The dipole moment μ_z of benzo[c]thiophene from energy bounds alone

Benzo[c]thiophene, C₈H₆S, has the SMILES c1ccc2cscc2c1, whose order numbers its heavy atoms. It is held planar, with these (y, z) in Å and their images under y → −y: C1 (0.72, −1.86), C3 (−1.43, −0.69), C4 (−0.73, 0.56), C5 (−1.23, 1.85), S6 (0, 2.99). Hydrogens lie on the outer bisectors, with C–H = 1.09 Å. Ĥ is the Coulomb Hamiltonian of 8 of its 10 valence π electrons (62 electrons in all are frozen) in 8 orbitals: π₂² π₃² π₄² π₅² of Hartree–Fock (RHF) in 6-31G, and the 4 virtual π combinations closest to the STO-3G space. Its rounded integrals define a finite-basis problem, not the continuum one. Energies are in mEh, with totals counted from E(RHF) = −703.758 Eh. The Fock levels are π₂ −460 (27% on S6), π₃ −389 (18% each on C3 and C9), π₄ −330 (34% on S6), π₅ −273 (24% each on C5 and C7), π₆ 142 (19% each on C5 and C7), π₇ 272 (23% each on C1 and C2), π₈ 289 (19% each on C3 and C9) and π₉ 464 (19% each on C4 and C8). Percentages are uncertified weights of orbitals on atoms and, below, of vectors in excitations i → a of the RHF determinant (only the largest are listed).

ψ is the lowest of 900 ¹A₁ states (in C₂v), and A is the dipole moment μ_z, Σqz over all charges q, about the centre of nuclear charge (in D). Operators are projected on these states. Enclose ⟨A⟩ in ψ from the concavity of the lowest energy of Ĥ + λA, using a sharp floor under the second level and these trial states, found anew at each λ in fixed orbitals: Ritz vectors in the Hartree–Fock determinant's Krylov spaces. Bounds are rounded outwards. Widths are taken from the printed bounds; other table entries, intermediate steps and diagnostics use unrounded values.

As exceptions, the worked example's bounds on ⟨A⟩, its δ, each λ* and ratios quoted in the text come from the printed numbers. The Ritz bound U is rounded up, and Temple's L down.

Shell by shell, RHF gives −10.524 (frozen electrons) + 2×2.435 (π₂) + 2×1.701 (π₃) − 2×0.555 (π₄) + 2×1.314 (π₅) ≈ −0.73. A's spectrum lies between A₋ = −48 and A₊ = 59. With ψ as a trial state, the lowest ¹A₁ level of Ĥ + λ(A + 0.7) obeys E₀(λ) ≤ E₀(0) + λ(⟨A⟩ + 0.7). So ⟨A⟩ is enclosed by a Ritz bound U ≥ E₀(0) and Temple's L = E − σ²/(β − E) ≤ E₀(±λ), where E and σ are a trial state's mean energy and spread. β is the second level (at λ = 0, 44% π₄ → π₆) rounded down, and is proved by an untimed Cholesky factorization after lifting the lowest state. λ is in mEh per D.

Krylov 4 (4 functions) has U = −78.16. At λ = 5, L = −82.867 − 36.248²/(159 + 82.867) ≈ −88.30, so ⟨A⟩ ≥ −0.7 + (−88.30 + 78.16)/5 ≈ −2.8. At λ = −5, L = −81.997 − 29.471²/(161 + 81.997) ≈ −85.58, so ⟨A⟩ ≤ −0.7 + (−78.16 + 85.58)/5 ≈ 0.8.
λ | E | σ | β | L | ⟨A⟩
−20 | −147.91 | 71.0 | 63 | −171.80 | ≤ 4.0
−10 | −94.61 | 35.5 | 143 | −99.91 | ≤ 1.5
−5 | −82.00 | 29.5 | 161 | −85.58 | ≤ 0.8
−2 | −78.66 | 29.4 | 166 | −82.20 | ≤ 1.4
−1 | −78.24 | 29.9 | 166 | −81.91 | ≤ 3.1
0 | −78.17 | 30.6 | 166 | −82.00 | –
1 | −78.43 | 31.4 | 166 | −82.47 | ≥ −5.1
2 | −79.03 | 32.4 | 165 | −83.35 | ≥ −3.3
5 | −82.87 | 36.2 | 159 | −88.30 | ≥ −2.8
10 | −95.95 | 44.7 | 139 | −104.46 | ≥ −3.4
20 | −146.88 | 71.9 | 60 | −171.86 | ≥ −5.4

Summed over excited states, the uncertified curvature −E₀″(0) is χ = 2×2.68²/318 (23% π₅² → π₆²) + 2×3.70²/353 (17% π₂ → π₆) + 2×3.98²/379 (15% π₅ → π₇) + 2×4.34²/382 (21% π₅ → π₇) + … ≈ 0.353. If the uncertainty δ = U − L(0) = 3.84 and χ stayed constant, ±λ would give a width of 2δ/λ + χλ, which is least, 3.3, at λ* = √(7.68/0.353) ≈ 4.7. Of the actual 3.6, rounding aside, about 51% comes from curvature, 39% from the errors of L and the rest from the error of U. Upper bounds E cannot replace L: doing so at λ = ±0.2 would claim [−0.827, −0.759], and miss the true −0.845.

For each trial space, trying round λ in a range set by λ*, the excitation gap and A's spread, and with the width in units of 0.112, the distance from RHF's −0.733 to the uncertified true −0.845:
trial | dimension | ms each | δ | λ* | best λ tried | lower | upper | width
RHF | 1 | <0.1 | 360 | 45 | ±10 | A₋ | 48 | 860
Krylov 2 | 2 | 1 | 49 | 17 | ±10 | −10 | 8 | 160
Krylov 4 | 4 | 2 | 3.8 | 4.7 | ±5 | −2.8 | 0.8 | 32
Krylov 6 | 6 | 3 | 0.42 | 1.5 | ±2 | −1.5 | −0.3 | 11
Krylov 8 | 8 | 3 | 0.063 | 0.60 | ±0.5 | −1.07 | −0.63 | 3.9
Krylov 12 | 12 | 5 | 0.00065 | 0.061 | ±0.05 | −0.867 | −0.822 | 0.40

From Krylov 4 to Krylov 12, δ shrinks 5800-fold and the width 80-fold. The RHF value, −0.7329, is first excluded by Krylov 12, and that proves that correlation in this space lowers ⟨A⟩ by 0.089 to 0.135 D. ⟨A⟩ is negative, as Krylov 6 is the first to prove. Of the uncertified shift, −0.112, changes of occupation (chiefly π₃ −0.053, π₅ −0.100, π₆ +0.104, π₇ +0.050 and π₈ +0.052) supply 0.157. The other −0.269 is off-diagonal, A_pq times the density matrix, with its largest terms from π₂–π₄ (2×7.48×(−0.0195) ≈ −0.29), π₇–π₉ (2×5.40×0.0110 ≈ 0.12) and π₄–π₆ (2×5.20×(−0.00894) ≈ −0.093).